Stretching zero-point energy of thionitrous acid

Consider the 3 bonds of thionitrous acid (SMILES O=NS), with the dihedral O–N–S–H near 0°, leaving out all other motion: 1 is N–S (1.859 Å, a = 1.38 Å⁻¹); 2 is N–O (1.171 Å, a = 2.46 Å⁻¹); 3 is S–H (1.348 Å, a = 1.75 Å⁻¹). With Δrᵢ a bond's extension and aᵢ its Morse parameter, let xᵢ = aᵢΔrᵢ ∈ ℝ, pᵢ = −i∂/∂xᵢ and yᵢ = 1 − exp(−xᵢ). Wilson's kinetic matrix and B3LYP/def2-TZVPP force constants, rounded and without couplings under 0.4%, give symmetric matrices g and f. In cm⁻¹, H = p·gp + y·fy, with

p·gp = 3.3p₁² + 13.7p₂² + 52.8p₃² − 3.7p₁p₂ − 0.29p₁p₃,
y·fy = 15800y₁² + 55200y₂² + 33000y₃² + 28000y₁y₂ + 1500y₁y₃.

Bound its lowest eigenvalue E. All claims are about this model, not about experiment.

Bounds, including any figure marked "at least", are rounded outwards (lower ones down, upper ones up); within lower bounds, ε and d·η/2 are rounded up, and the bonds' energies down. The percentages below come from the printed numbers.

Uncoupled, each bond would be a Morse oscillator with energy √(gᵢᵢfᵢᵢ) − gᵢᵢ/4, in all 227.517 + 866.196 + 1306.800 = 2400.513. Since |2gᵢⱼpᵢpⱼ| ≤ ε(gᵢᵢpᵢ² + gⱼⱼpⱼ²) for ε = |gᵢⱼ|/√(gᵢᵢgⱼⱼ), and likewise for f, paying for the cross terms leaves the shares (0.713, 0.724, 0.989) of the gᵢᵢ and (0.492, 0.525, 0.967) of the fᵢᵢ. So E ≥ 134.65 + 533.66 + 1277.82 = 1946.13, and with one quantum in bond 1 the next level is at least 2211.91.

Completing a square with any vector field F(x) gives p·gp ≥ div F − F·g⁻¹F. Take F = N(y − η) for a matrix N with diagonal d, so that div F = Σdᵢ(1 − yᵢ), and put η = f⁻¹d/2. What remains is a quadratic form, and

E ≥ tr N − d·η/2 whenever f − Nᵀg⁻¹N ⪰ 0.

For N = diag(163.2, 742.3, 1307.6) that matrix has the pivots 7070, 1130, 3.84, and E ≥ 2213.1 − 15.52. The choice N = √(gf) makes the matrix vanish. Its trace is half the sum of the harmonic frequencies 396.7, 1693.7, 2639.9, which before their rounding is at least 2365.14. It has d = (185.72, 859.45, 1319.97) and η = (−0.00254, 0.00843, 0.0201), whose unrounded values give d·η/2 ≤ 16.63. A rounded version that passes the test exactly is N = [185.72, −53.5, −1.55; 155.55, 859.45, −0.53; 24.81, −0.32, 1319.97], which gives 2348.51.

From above, take the product of exp(−bᵢ(1 − mᵢ)xᵢ + bᵢyᵢ), with b = (69.19, 63.48, 25) and means ⟨y⟩ = m = (−0.000908, 0.00811, 0.02). Its energy is 1192.38 (kinetic) + 1192.34 (variances) + 16.61 (m·fm). Ritz's method multiplies it by polynomials in y. Each distance below is to the best opposite bound, 2348.51 or 2348.67, relative to the anharmonic correction 16.63.

method | bound | distance | time
N diagonal | ≥ 2197.58 | 909% | 20 ms
N on bonds that meet (7 entries) | ≥ 2348.49 | 1.1% | 20 ms
N full (9 entries) | ≥ 2348.51 | 0.96% | 5 ms
degree 0 (1 function) | ≤ 2401.4 | 318% | 20 ms
degree 2 (10 functions) | ≤ 2351.6 | 19% | 20 ms
degree 4 (35 functions) | ≤ 2348.86 | 2.1% | 20 ms
degree 6 (84 functions) | ≤ 2348.68 | 1.0% | 20 ms
degree 8 (165 functions) | ≤ 2348.67 | 0.96% | 30 ms

Temple's inequality cannot start, since 2211.91 is 137 below the trial energy. So 2348.51 ≤ E ≤ 2348.67 for thionitrous acid, and the uncoupled value is too high by at least 51.

Forcing some entries of N to zero, and maximizing its trace again, shows what the 3 kinds of pair with the largest |NᵢⱼNⱼᵢ| are worth; the loss is the fall in the lower bound. Couplings are relative to the geometric mean of the diagonal, and the correlation of the y's is the Ritz state's.

pairs | bonds | in g | in f | correlation | loss
(1,2) | N–S, N–O | −0.275 | 0.474 | −0.308 | 130
(1,3) | N–S, S–H | −0.011 | 0.033 | −0.016 | 1.7
(2,3) | N–O, S–H | 0 | 0 | 0.004 | <0.3

For other masses, recalculate the full N, and the Ritz value at degree 8 with b and m adapted to the new g. A deuteron on bond 3 makes g₃₃ = 27.21 and 1982.50 ≤ E ≤ 1982.65.

Gaps and ratios use the printed bounds unless stated. Intermediate decimals and uncertified values are each rounded from full precision. The final lower bound is that of the full N, kept to eight decimals.